Two-electron density-matrix bounds for 6-silylfulvene (C₆H₈Si), (8e, 8o)

The model geometry is Cs, with these bond lengths in Å: C1–C2 1.34; C1–C5 1.46; C2–C3 1.46; C3–C4 1.34; C4–C5 1.46; C5–C6 1.34; Si–C6 1.88; C1–H1 1.07; C2–H2 1.08; C3–H3 1.08; C4–H4 1.07; C6–H5 1.08; Si–H6, Si–H8 1.46; Si–H7 1.46. Angles: C4–C5–C1 106°, C6–C5–C1 127°, C2–C1–C5 108°, Si–C6–C5 125°, H1–C1–C5 124°, H4–C4–C5 124°, H5–C6–C5 117°, H2–C2–C1 127°, H3–C3–C4 127°, H7–Si–C6 108°, H6–Si–C6 110°. Dihedrals: H6–Si–C6–C5 61°, C4–C5–C1–C2 0°, C6–C5–C1–C2 180°, C3–C4–C5–C1 0°, Si–C6–C5–C1 0°, H1–C1–C5–C4 180°, H4–C4–C5–C1 180°, H5–C6–C5–C1 180°, H2–C2–C1–C5 180°, H3–C3–C4–C5 180°, H7–Si–C6–C5 180°. H is the Coulomb Hamiltonian of 8 electrons in the 8 natural orbitals of a ¹A′ CASSCF/6-31G solution, with 25 inner orbitals (23 a′, 2 a″) kept full. This finite model is defined by its integrals in double precision, and its lower bounds say nothing about the continuum.

Orbitals (Cs labels; main atomic weights):
1 (a′): σ(C6–H5); H5 1s 43%, C6 2p 42%
2 (a″): π(C–C); C2/C3 2p 32%, C5 2p 24%, C1 2p 18%
3 (a″): π(C1–C2, C3–C4); C4 2p 33%, C1 2p 31%, C3 2p 20%
4 (a″): π(C2–C3, C5–C6); C6 2p 40%, C5 2p 23%, C2 2p 19%
5 (a″): mixed; C6 2p 30%, C1/C2 2p 30%, C4 2p 15%
6 (a″): π*(C–C); C3 2p 33%, C2 2p 32%, C4 2p 18%
7 (a″): π*(C–C); C5 2p 43%, C6 2p 19%, C1 2p 16%
8 (a′): σ*(C6–H5); H5 1s 54%, C6 2p 27%

The determinant Φ with occupations |22220000⟩ lies at −520.5819 hartree. E is H's lowest singlet eigenvalue, in millihartree (mEh) from there, and −E will be called the correlation energy. How closely does each positivity condition bound E, and what does it forbid?

Energy bounds are rounded outwards (lower ones down, upper ones up). The gaps and percentages that follow come from the printed numbers, and are rounded down where marked ≥.

⟨H⟩ is linear in the one- and two-electron density matrices (the moments), so its minimum under conditions that every state obeys is a lower bound, here certified in interval arithmetic. The minimizing moments are called the optimum. With annihilators a, occupations n = a†a and their total N, ⟨B†B⟩ ≥ 0 for any linear combination B of monomials aa (D), a†a† (Q) or a†a (G). For aaa (T1) or a†aa (T2), the three-electron terms cancel in ⟨B†B + BB†⟩ ≥ 0. The moments are spin-invariant, and obey the sum rules ⟨X(N − 8)⟩ = ⟨XS_z⟩ = 0 for X = 1 or a†a. So the 8 electrons form 10 singlet and 18 triplet pairs, as do the 8 holes. The 616 distinct moments fill blocks of these sizes.
operators | A′ | A″
D, Q, spin 0 | 24 | 12
D, Q, spin 1 | 16 | 12
G, spin 0 | 40 | 24
G, spin 1 | 40 | 24
T1, spin 1/2 | 74 | 94
T1, spin 3/2 | 30 | 26
T2, spin 1/2 | 224 | 288
T2, spin 3/2 | 104 | 120

H couples Φ by V = 79 mEh to a function with occupations |22202000⟩ that lies Δ = 470 above it, so those two alone reach about Δ/2 − √(V² + Δ²/4) = −13. Full CI (924 ¹A′ functions) gives a state Ψ with the leading weights |22220000⟩ 0.854, |22202000⟩ 0.025, |21121100⟩ 0.017, |22022000⟩ 0.014, |22111100⟩ 0.014, |21211010⟩ 0.012 and occupations 1.981, 1.944, 1.886, 1.882, 0.156, 0.071, 0.061, 0.019. Ψ proves E ≤ −107.778 and is numerically exact, so a lower bound's gap to that is its own slack. Among cheaper upper bounds, CISD (87 functions) gives −98.1, CISDT (299 functions) gives −98.9 and CISDTQ (625 functions) gives −107.46.

In the ladder, Pauli caps each spin orbital at one electron. An eigenvalue is the least value of a condition's mean square over B with coefficients of norm 1, and the last column has those below −10⁻⁵ of the next two conditions, at each optimum.
conditions | E ≥ | gap | gap over −E | seconds | eigenvalues
D | −4097 | 3989.222 | 3701% | 0.2 | Q −3.0, G −12
D+Pauli | −2886 | 2778.222 | 2578% | 0.2 | Q −1.0, G −6.0
DQ | −748 | 640.222 | 594% | 0.3 | G −3.0, T1 −0.50
DG | −122.29 | 14.512 | 13% | 0.4 | Q −0.052, T1 −0.054
DQG | −118.90 | 11.122 | 10% | 0.4 | T1 −0.017, T2 −0.021
DQG+T1 | −110.23 | 2.452 | 2.3% | 1.0 | T2 −0.0045
DQG+T2 | −108.032 | 0.254 | 0.24% | 5.6 | T1 −0.00004
DQG+T1+T2 | −108.028 | 0.250 | 0.23% | 6.1 | –

D alone lets orbital 1 [σ(C6–H5)] hold 3.94 electrons, and Pauli closes 30% of the D gap.

The D+Pauli optimum violates Q, for example on orbital 1 [σ(C6–H5)]. For B = a†₁↑a†₁↓, B†B = (1−n₁↑)(1−n₁↓) = 1 − n₁↑ − n₁↓ + n₁↑n₁↓ has the mean 0.008 in Ψ, but −0.984 in that optimum. In all, Q closes 77% of the D+Pauli gap. Imposing this inequality alone gives E ≥ −2337, or 26% of the gain from Q.

The DQ optimum violates G, for example on orbitals 3 [π(C1–C2, C3–C4)], 4 [π(C2–C3, C5–C6)] and 6, 7 [π*(C–C)]. Take B₁ = a†₆↓a₄↓ and B₂ = a†₃↑a₇↑.
rounded mean of | Ψ | DQ
B₁†B₁ = n₄↓(1−n₆↓) = n₄↓ − n₄↓n₆↓ | 0.914 | −0.078
B₂†B₂ = (1−n₃↑)n₇↑ = n₇↑ − n₃↑n₇↑ | 0.011 | −0.173
B₁†B₂ = a†₄↓a₆↓a†₃↑a₇↑ = −a†₃↑a†₄↓a₇↑a₆↓ | −0.007 | −0.563
The last column's −0.173 for B₂ is already impossible, and the cross term makes it worse. For B = B₁ + B₂, ⟨B†B⟩ = −0.078 − 0.173 − 2×0.563 = −1.377, against 0.911 in Ψ. In all, G closes 98% of the DQ gap. Imposing this 2×2 block alone gains next to nothing. All of G on these 4 orbitals gives E ≥ −728, or 3.2% of the gain from G.

The DG optimum violates Q, for example on orbitals 3 [π(C1–C2, C3–C4)], 4 [π(C2–C3, C5–C6)] and 5 [mixed]. Take B₁ = a†₅↑a†₅↓, B₂ = a†₄↑a†₄↓ and B₃ = a†₃↑a†₃↓.
rounded mean of | Ψ | DG
B₁†B₁ = (1−n₅↑)(1−n₅↓) = 1 − n₅↑ − n₅↓ + n₅↑n₅↓ | 0.890 | 0.880
B₂†B₂ = (1−n₄↑)(1−n₄↓) = 1 − n₄↑ − n₄↓ + n₄↑n₄↓ | 0.040 | 0.042
B₃†B₃ = (1−n₃↑)(1−n₃↓) = 1 − n₃↑ − n₃↓ + n₃↑n₃↓ | 0.037 | 0.028
B₁†B₂ = a₅↓a₅↑a†₄↑a†₄↓ = a†₄↑a†₄↓a₅↓a₅↑ | −0.153 | −0.192
B₁†B₃ = a₅↓a₅↑a†₃↑a†₃↓ = a†₃↑a†₃↓a₅↓a₅↑ | −0.116 | −0.084
B₂†B₃ = a₄↓a₄↑a†₃↑a†₃↓ = a†₃↑a†₃↓a₄↓a₄↑ | 0.016 | −0.015
For B = B₁ + 3B₂ + 2B₃, the last column gives ⟨B†B⟩ = 0.880 + 9×0.042 + 4×0.028 − 6×0.192 − 4×0.084 − 12×0.015 = −0.298, against 0.208 in Ψ. In all, Q closes 23% of the DG gap. Imposing this 3×3 block alone gives E ≥ −122.23, or 1.8% of the gain from Q. All of Q on these 3 orbitals gives E ≥ −122.23, or 1.8% of that gain.

The DQG optimum violates T1, for example on orbitals 2 [π(C–C)], 4 [π(C2–C3, C5–C6)], 5 [mixed] and 6 [π*(C–C)]. Take B₁ = a₆↑a₅↑a₂↓ and B₂ = a₆↑a₅↑a₄↓ (braces are anticommutators).
rounded mean of | Ψ | DQG
{B₁†, B₁} = n₂↓n₅↑n₆↑ + (1−n₂↓)(1−n₅↑)(1−n₆↑) = 1 − n₂↓ − n₅↑ − n₆↑ + n₂↓n₅↑ + n₂↓n₆↑ + n₅↑n₆↑ | 0.011 | 0.007
{B₂†, B₂} = n₄↓n₅↑n₆↑ + (1−n₄↓)(1−n₅↑)(1−n₆↑) | 0.013 | −0.001
{B₁†, B₂} = [n₅↑n₆↑ − (1−n₅↑)(1−n₆↑)]a†₂↓a₄↓ = −(1 − n₅↑ − n₆↑)a†₂↓a₄↓ | 0.008 | 0.009
The last column's −0.001 for B₂ is already impossible, and the cross term makes it worse. For B = B₁ − B₂, ⟨B†B + BB†⟩ = 0.007 − 0.001 − 2×0.009 = −0.012, against 0.008 in Ψ. In all, T1 closes 78% of the DQG gap. Imposing this 2×2 block alone gives E ≥ −118.64, or 3.0% of the gain from T1. All of T1 on these 4 orbitals gives E ≥ −118.15, or 8.7% of that gain.

The DQG optimum violates T2, for example on orbitals 5 [mixed] and 6 [π*(C–C)]. For B = a†₆↓a₆↑a₅↑, {B†, B} = n₅↑n₆↑(1−n₆↓) + (1−n₅↑)(1−n₆↑)n₆↓ = n₆↓ + n₅↑n₆↑ − n₅↑n₆↓ − n₆↑n₆↓ has the mean 0.006 in Ψ, but −0.005 in that optimum. In all, T2 closes 98% of the DQG gap. Imposing this inequality alone gives E ≥ −118.69, or 1.9% of the gain from T2. All of T2 on these 2 orbitals gives E ≥ −118.69, or 1.9% of that gain.

The DQG+T1 optimum violates T2, for example on orbitals 1 [σ(C6–H5)], 5 [mixed] and 8 [σ*(C6–H5)]. Take B₁ = a†₅↑a₈↑a₁↑ and B₂ = a†₅↓a₈↑a₁↓.
rounded mean of | Ψ | DQG+T1
{B₁†, B₁} = n₁↑(1−n₅↑)n₈↑ + (1−n₁↑)n₅↑(1−n₈↑) = n₅↑ − n₁↑n₅↑ + n₁↑n₈↑ − n₅↑n₈↑ | 0.00074 | 0.00050
{B₂†, B₂} = n₁↓(1−n₅↓)n₈↑ + (1−n₁↓)n₅↓(1−n₈↑) | 0.00042 | 0.00021
{B₁†, B₂} = −[n₈↑ + (1−n₈↑)]a†₁↑a†₅↓a₅↑a₁↓ = −a†₁↑a†₅↓a₅↑a₁↓ | −0.00020 | −0.00040
In the last column the cross term's size exceeds the Cauchy–Schwarz limit √(0.00050×0.00021) = 0.00032. For B = B₁ + B₂, ⟨B†B + BB†⟩ = 0.00050 + 0.00021 − 2×0.00040 = −0.00009, against 0.00076 in Ψ. In all, T2 closes 90% of the DQG+T1 gap. Imposing this 2×2 block alone gains next to nothing. All of T2 on these 3 orbitals gains next to nothing.

The optima's moments, here and above, are uncertified. In this selection, n with no arrow counts both spins, and S is an orbital's spin.
rounded mean of | Ψ | DQG+T1+T2 | DQG+T1 | DQG | DQ
n₁ | 1.981 | 1.981 | 1.980 | 1.979 | 1.000
n₂ | 1.944 | 1.944 | 1.943 | 1.938 | 1.000
n₃ | 1.886 | 1.886 | 1.880 | 1.873 | 1.000
n₄ | 1.882 | 1.881 | 1.879 | 1.870 | 1.000
n₅ | 0.156 | 0.157 | 0.164 | 0.174 | 1.000
n₆ | 0.071 | 0.071 | 0.073 | 0.076 | 1.000
n₇ | 0.061 | 0.062 | 0.061 | 0.069 | 1.000
n₈ | 0.019 | 0.019 | 0.019 | 0.021 | 1.000
a†₅↑a†₅↓a₄↓a₄↑ | −0.153 | −0.154 | −0.156 | −0.187 | 0.176
a†₅↑a†₅↓a₃↓a₃↑ | −0.116 | −0.116 | −0.111 | −0.088 | 0.072
a†₈↑a†₈↓a₁↓a₁↑ | −0.090 | −0.090 | −0.090 | −0.094 | 0.000
S₅·S₆ | −0.022 | −0.022 | −0.020 | −0.023 | −0.382
S₅·S₇ | −0.022 | −0.022 | −0.019 | −0.016 | 0.052

So −108.028 ≤ E ≤ −107.778. CISD provably holds at least 98.1/118.90 ≥ 82.5% of the correlation energy by DQG, and 98.1/108.028 ≥ 90.8% by DQG+T1+T2.